Order of two Bloch levels at Γ in a rectangular lattice with plane group p2gg

A particle in the infinite continuum has H = −∇² + V, with

V = C₁ − C₂
C₁ = cos x cos y
C₂ = sin x sin 2y

The coordinates are the phases bᵢ·r of the cell's reciprocal basis, so ∇² = ∂x² + 0.5∂y², with energies in units of ħ²b₁²/2m. Reciprocal vectors G = (h, j) have integer entries, and |G|² = h² + 0.5j².

At Bloch vector k = (0, 0), sector A is even under (x, y) → (x + π, −y + π), and odd under (−x + π, y + π). Sector B is even under (−x, −y), and odd under (−x + π, y + π). Bound their lowest levels, E_A and E_B, and Δ = E_B − E_A.

Bounds are rounded outwards (lower ones down, upper ones up). Percentages, and bounds on Δ for this V, come from the printed numbers.

Term by term V ≥ −(1×1 + 1×1) = −2, and subdividing the cell proves V ≥ v = −1.26.

Sector A has symmetrized waves of kinetic energy 0.5, 1.5, 3, …, of which nine are needed.

function | kinetic energy t | mean square
f₁ = sin y | 0.5 | 1/2
f₂ = sin x cos y | 1.5 | 1/4
f₃ = cos x sin 2y | 3 | 1/4
f₄ = sin 2x | 4 | 1/2
f₅ = cos 2x sin y | 4.5 | 1/4
f₆ = sin 3y | 4.5 | 1/2
f₇ = sin x cos 3y | 5.5 | 1/4
f₈ = sin 2x cos 2y | 6 | 1/4
f₉ = cos 2x sin 3y | 8.5 | 1/4

C₁f₁ = (1/2) f₃
C₂f₁ = (1/2) f₂ − (1/2) f₇
Vf₁ = −0.5 f₂ + 0.5 f₃ + 0.5 f₇
C₁f₂ = (1/4) f₄ + (1/4) f₈
C₂f₂ = (1/4) f₁ − (1/4) f₅ + (1/4) f₆ − (1/4) f₉
Vf₂ = −0.25 f₁ + 0.25 f₄ + 0.25 f₅ − 0.25 f₆ + 0.25 f₈ + 0.25 f₉

So f₁ has energy θ = 0.5, and squared couplings (after normalization) w₂ = 0.5²/2 = 0.125, w₃ = 0.5²/2 = 0.125 and w₇ = 0.5²/2 = 0.125. Orthogonal to f₁ and f₂, H ≥ t + v ≥ 3 − 1.26 = 1.74. So E = 0.269 is a lower bound if the Schur complement of H − E on f₁ and f₂ is nonnegative. Each other function lowers that by at most the product of its couplings over t + v − E, which leaves 1/2 × [[a, b], [b, c]], with
a = 0.231 − 0.125/1.471 − 0.125/3.971 ≥ 0.1145
c = 0.6155 − 0.0625/2.471 − 0.09375/2.971 − 0.03125/4.471 − 0.03125/6.971 ≥ 0.5471
b = −0.25
As a > 0 and ac ≥ b², E_A ≥ 0.269. From above, f₁ + u f₂ has energy (0.5 − 0.5 u + 0.75 u²)/(1 + 0.5 u²), and u = 0.45 gives E_A ≤ 0.388.

Sector B starts at t = 0.5, 1, 1.5, …, of which seven are needed.

function | t | mean square
g₁ = cos y | 0.5 | 1/2
g₂ = cos x | 1 | 1/2
g₃ = sin x sin y | 1.5 | 1/4
g₄ = cos x cos 2y | 3 | 1/4
g₅ = cos 2x cos y | 4.5 | 1/4
g₆ = sin x sin 3y | 5.5 | 1/4
g₇ = sin 2x sin 2y | 6 | 1/4

C₁g₁ = (1/2) g₂ + (1/2) g₄
C₂g₁ = (1/2) g₃ + (1/2) g₆
Vg₁ = 0.5 g₂ − 0.5 g₃ + 0.5 g₄ − 0.5 g₆
C₁g₂ = (1/2) g₁ + (1/2) g₅
C₂g₂ = (1/2) g₇
Vg₂ = 0.5 g₁ + 0.5 g₅ − 0.5 g₇

Here θ = 0.5, and w₂ = 0.5² = 0.25, w₃ = 0.5²/2 = 0.125, w₄ = 0.5²/2 = 0.125 and w₆ = 0.5²/2 = 0.125. Keeping g₁ and g₂, with E = −0.15 below 1.5 − 1.26:
a = 0.65 − 0.125/0.39 − 0.125/1.89 − 0.125/4.39 ≥ 0.234
c = 1.15 − 0.125/3.39 − 0.125/4.89 ≥ 1.087
b = 0.5
As a > 0 and ac ≥ b², E_B ≥ −0.15. From above, g₁ + u g₂ has energy (0.5 + u + u²)/(1 + u²), and u = −0.62 gives E_B ≤ 0.20.

So far −0.538 ≤ Δ ≤ −0.069, which already puts B lower. Now let P project on a sector's n functions of least kinetic energy, listed above or not. Ritz's upper bound ignores the rest. Schur's lower bound keeps the couplings to them, but lowers V to −1.26 among them. Aronszajn's lowers W = V + 1.26 ≥ 0 to WP(PWP)⁻¹PW, and also bounds the second level, which Temple's inequality needs.

sector | n | Ritz (upper) | Schur | Aronszajn | Temple | (upper − best lower)/splitting | time
A | 1 | 0.50 | −0.05 | 0.03 | −1.80 | 190% | 4 ms
A | 3 | 0.345 | 0.296 | 0.301 | 0.193 | 18% | 3 ms
A | 7 | 0.3107 | 0.3091 | 0.3092 | 0.3025 | 0.61% | 4 ms
A | 16 | 0.309468 | 0.309447 | 0.309447 | 0.309212 | 0.0085% | 4 ms
A | 36 | 0.30944899 | 0.30944897 | 0.30944897 | 0.30944891 | 8.1×10⁻⁶% | 5 ms
B | 1 | 0.50 | −0.57 | −0.37 | no bound | 351% | 3 ms
B | 3 | 0.124 | 0.032 | 0.042 | −0.135 | 33% | 3 ms
B | 7 | 0.073 | 0.059 | 0.060 | 0.014 | 5.3% | 3 ms
B | 17 | 0.061957 | 0.061934 | 0.061934 | 0.061640 | 0.0093% | 4 ms
B | 38 | 0.06193607 | 0.06193606 | 0.06193606 | 0.06193601 | 4.0×10⁻⁶% | 6 ms

Hence −0.24751293 ≤ Δ ≤ −0.24751290, and B is lower. Among all the levels at this k (uncertified), E_A is band 3 and E_B is band 2.

First-order perturbation theory gives Δ = 0, missing the splitting. Second order gives 0.5 − 0.125/1 − 0.125/2.5 − 0.125/5 ≈ 0.3000 for A, which is provably too low, by about 3.8% of |Δ|. For B it gives 0.5 − 0.25/0.5 − 0.125/1 − 0.125/2.5 − 0.125/5 ≈ −0.2000, which is provably too low, by about 106% of |Δ|.

By Hellmann–Feynman, ⟨C⟩ is a level's slope in that term's amplitude. Every term has mean 0 in f₁ and g₁. The means in the converged states are uncertified, and the last column is proved.

term | mean in state A | in state B | Δ without the term
C₁ | −0.10 | −0.48 | [−0.000001, 0.000001]
C₂ | 0.26 | 0.17 | [−0.302, −0.301]